Boundary terms in a cluster bound for the t–J model on the stacked Lieb lattice at n = 2/3

Spin-½ electrons move on an infinite three-dimensional lattice with sites A, B and C in each cell, and the operators c are projected so that no site is doubly occupied. Each cell's bonds, with the far end's cell offset in brackets, are of three types:
  α: A–B, A–C, B–A(1,0,0), C–A(0,1,0), with t = 1, J = 1
  β (between layers): A–A(0,0,1), with t = 0.25, J = 0.06
  γ (between layers): B–B(0,0,1), C–C(0,0,1), with t = 0.25, J = 0.06
Coordination numbers are 6 for A, and 4 for B and C.

  H = Σ_bonds [−t T_ij + J(S_i·S_j − (1/4) n_i n_j)],

with T_ij = Σ_σ (c†_iσ c_jσ + h.c.), n_i = n_i↑ + n_i↓ and S_i the spin at i. There are n = 2/3 electrons per site, or 2 per cell, and e is the ground-state energy per site.

Take the cluster A000 B000 A001 B001 B002 A101, with sites numbered 1 to 6 in that order. Sites are named by position, so B100 is site B of cell (1,0,0). Which equalities between the means of equivalent operators raise its lower bound on e most, starting from equal weights?

Bounds are rounded outwards (lower ones down, upper ones up). Gaps and percentages come from the printed numbers.

Averaging a ground state over the lattice's symmetries keeps its energy and gives equivalent terms equal means. The equivalent sites are B ~ C. So if a cluster operator h has the same total coefficient, for each type of term, as one cell of H − μ Σ n_i, then 3e − 2μ = ⟨h⟩, which is at least the lowest level λ of h over all sectors of particle number and Sᶻ. Each bound has its own best μ, and a cluster's means refer to a mixture of the lowest states of h with the right density. The cluster has the bonds α 12 34 46, β 13, γ 24 45. Equal weights give
  h = −(4/3)(T_12 + T_34 + T_46) − 0.25(T_13 + T_24 + T_45) + (4/3)(S_1·S_2 + S_3·S_4 + S_4·S_6) − (1/3)(n_1 n_2 + n_3 n_4 + n_4 n_6) + 0.06(S_1·S_3 + S_2·S_4 + S_4·S_5) − 0.015(n_1 n_3 + n_2 n_4 + n_4 n_5) − μ[(1/3)(n_1 + n_3 + n_6) + (2/3)(n_2 + n_4 + n_5)],
and e ≥ −1.3611 at μ ≈ 0.04. The largest sector has 90 states. Some of the means that should agree are (uncertified)
  T_12 0.355, T_34 0.654, T_46 0.652;
  S_1·S_2 −0.481, S_3·S_4 −0.237, S_4·S_6 −0.247;
  n_1 n_2 0.641, n_3 n_4 0.327, n_4 n_6 0.334;
  T_24 0.074, T_45 0.244;
  S_2·S_4 0.00008, S_4·S_5 −0.015;
  n_2 n_4 0.545, n_4 n_5 0.288;
  n_1 0.815, n_3 0.644, n_6 0.656;
  n_2 0.825, n_4 0.665, n_5 0.452.

Upper bounds come from trial states. Uncorrelated sites, filled at random, have energy −209/1350. A Fermi sea with one fixed spin direction on each site in a doubled cell (a net spin of 0.17 per site, densities that differ by up to 0.67 on equivalent sites) gives e ≤ −0.6794. Separate rods holding 11/21 of the bonds, in matrix-product states of bond dimension 120, give e ≤ −0.8819. A gap is the distance from a lower bound to −0.8819, relative to the energy −209/1350 + 0.8819 ≈ 0.7271 gained over the uncorrelated sites.

If operators F and G are equivalent in the lattice, a multiple of F − G may be added to h, and the best one forces ⟨F⟩ = ⟨G⟩. We write S_ij = ½ c†_i σ c_j + h.c. (σ being the Pauli matrices). For the five types of operator whose means disagree most, among simple ones on up to three orbitals, imposing just the most violated relation gives
  n_2 − n_5, with mean 0.373: e ≥ −1.3599;
  n_1 n_2 − n_3 n_4, with mean 0.314: e ≥ −1.3597;
  n_2 T_34 − n_4 T_12, with mean 0.301: e ≥ −1.3599;
  T_34 − T_12, with mean 0.299: e ≥ −1.3599;
  n_1 T_34 − n_3 T_12, with mean 0.296: e ≥ −1.3600.
Each step below makes such trials and keeps the best, reoptimizing all coefficients. An arrow is a translation, and ~ another symmetry.
step | F | G | their sites | ⟨F⟩, ⟨G⟩ before | both after | lower bound | its rise as a share of the starting gap
1 | n_1 n_2 | n_3 n_4 | A000 B000 → A001 B001 | 0.641, 0.327 | 0.337 | −1.3597 | 0.3%
2 | n_2 T_56 | n_5 T_26 | B000 B002 A101 ~ B002 B000 A101 | 0.181, 0.036 | 0.067 | −1.3551 | 1.0%
3 | n_1 T_23 | n_3 T_14 | A000 B000 A001 ~ A001 A000 B001 | 0.101, −0.007 | 0.027 | −1.3535 | 0.3%
4 | T_45 | T_24 | B001 B002 → B000 B001 | 0.144, 0.070 | 0.098 | −1.3525 | 0.2%
5 | S_6·S_24 | S_1·S_24 | A101 B000 B001 ~ A000 B000 B001 | −0.007, −0.054 | −0.035 | −1.3504 | 0.4%
6 | S_6·S_14 | S_1·S_26 | A101 A000 B001 ~ A000 B000 A101 | −0.008, −0.048 | −0.023 | −1.3484 | 0.4%
7 | n_2 T_13 | n_4 T_13 | B000 A000 A001 ~ B001 A000 A001 | 0.046, 0.002 | 0.003 | −1.3470 | 0.3%
8 | S_4·S_26 | S_4·S_35 | B001 B000 A101 ~ B001 A001 B002 | −0.016, −0.032 | −0.022 | −1.3467 | 0.1%
9 | T_56 | T_35 | B002 A101 ~ A001 B002 | 0.022, −0.001 | 0.017 | −1.3466 | 0.02%

At step 6 the largest mismatch, 0.064 between T_35 and T_23, would have gained 0.0004, against 0.0020 for the one kept. Steps 2, 3, 5, 6, 7, 8 and 9 bring in operators that h did not contain. Rounded to three decimals, the final certificate, at μ = −0.003, adds to h
  0.005(n_1 n_2 − n_3 n_4) + 0.003(n_2 T_56 − n_5 T_26) + 0.125(n_1 T_23 − n_3 T_14) + 0.051(T_45 − T_24) + 0.388(S_6·S_24 − S_1·S_24) + 0.361(S_6·S_14 − S_1·S_26) + 0.218(n_2 T_13 − n_4 T_13) + 0.159(S_4·S_26 − S_4·S_35) + 0.022(T_56 − T_35).
With 0, 1, 2, … electrons the lowest levels are about 0.00, −1.98, −3.54, −4.034, −4.034, −4.033, −3.38. The proved minimum gives e ≥ [−4.0339 − 0.003 × 2]/3 ≥ −1.3467. A separate certificate, not shown, has less rounded coefficients, and its own minimum over all particle numbers gives −1.3466.

Optimizing the weights of H's terms imposes 13 relations and gives −1.3528. Whole families add to that:
family | more relations | lower bound | share of that gap closed
+ S_k·S_ij | 28 | −1.3455 | 1.6%
+ n_k T_ij | 28 | −1.3464 | 1.4%
+ T_ij | 4 | −1.3497 | 0.7%
+ n_k S_i·S_j | 28 | −1.3502 | 0.6%
+ S_i·S_j | 4 | −1.3520 | 0.2%
+ the families on up to two orbitals together | 12 | −1.3497 | 0.7%
+ the families on up to three orbitals together | 104 | −1.3453 | 1.6%
The single families' largest mismatches at the optimized weights are S_5·S_26 0.064 against S_2·S_56 −0.009; n_4 T_56 0.104 against n_4 T_26 −0.037; T_56 0.147 against T_26 −0.001; n_6 S_3·S_5 0.012 against n_3 S_5·S_6 −0.018; S_3·S_5 0.016 against S_5·S_6 −0.029.
The families n_k n_i n_j and n_i n_j, with twelve relations in all, gain next to nothing alone and have no row. The last row took 6 s from a warm start, and the nine chosen relations reach 92% of its gain over their starting point.

The gap 0.4634 of the best bound splits among the terms of H by the difference of their uncertified means:
term | coefficient per site | mean in the bound | in the best trial state | part of the gap
T_ij on α bonds | −4/3 | 0.663 | 0.408 | 0.340
S_i·S_j on α bonds | 4/3 | −0.249 | −0.143 | 0.141
n_i n_j on α bonds | −1/3 | 0.335 | 0.421 | −0.029
T_ij on γ bonds | −1/6 | 0.066 | 0.000 | 0.011
Five smaller terms, not listed, make up −0.0001.

Result: −1.3453 ≤ e ≤ −0.8819, a gap of 64%. The lower bound comes from adding the families on up to three orbitals together, by a separate certificate that is not shown. The best mean-field energy found, −0.6794, is too high by 0.2025 to 0.6659.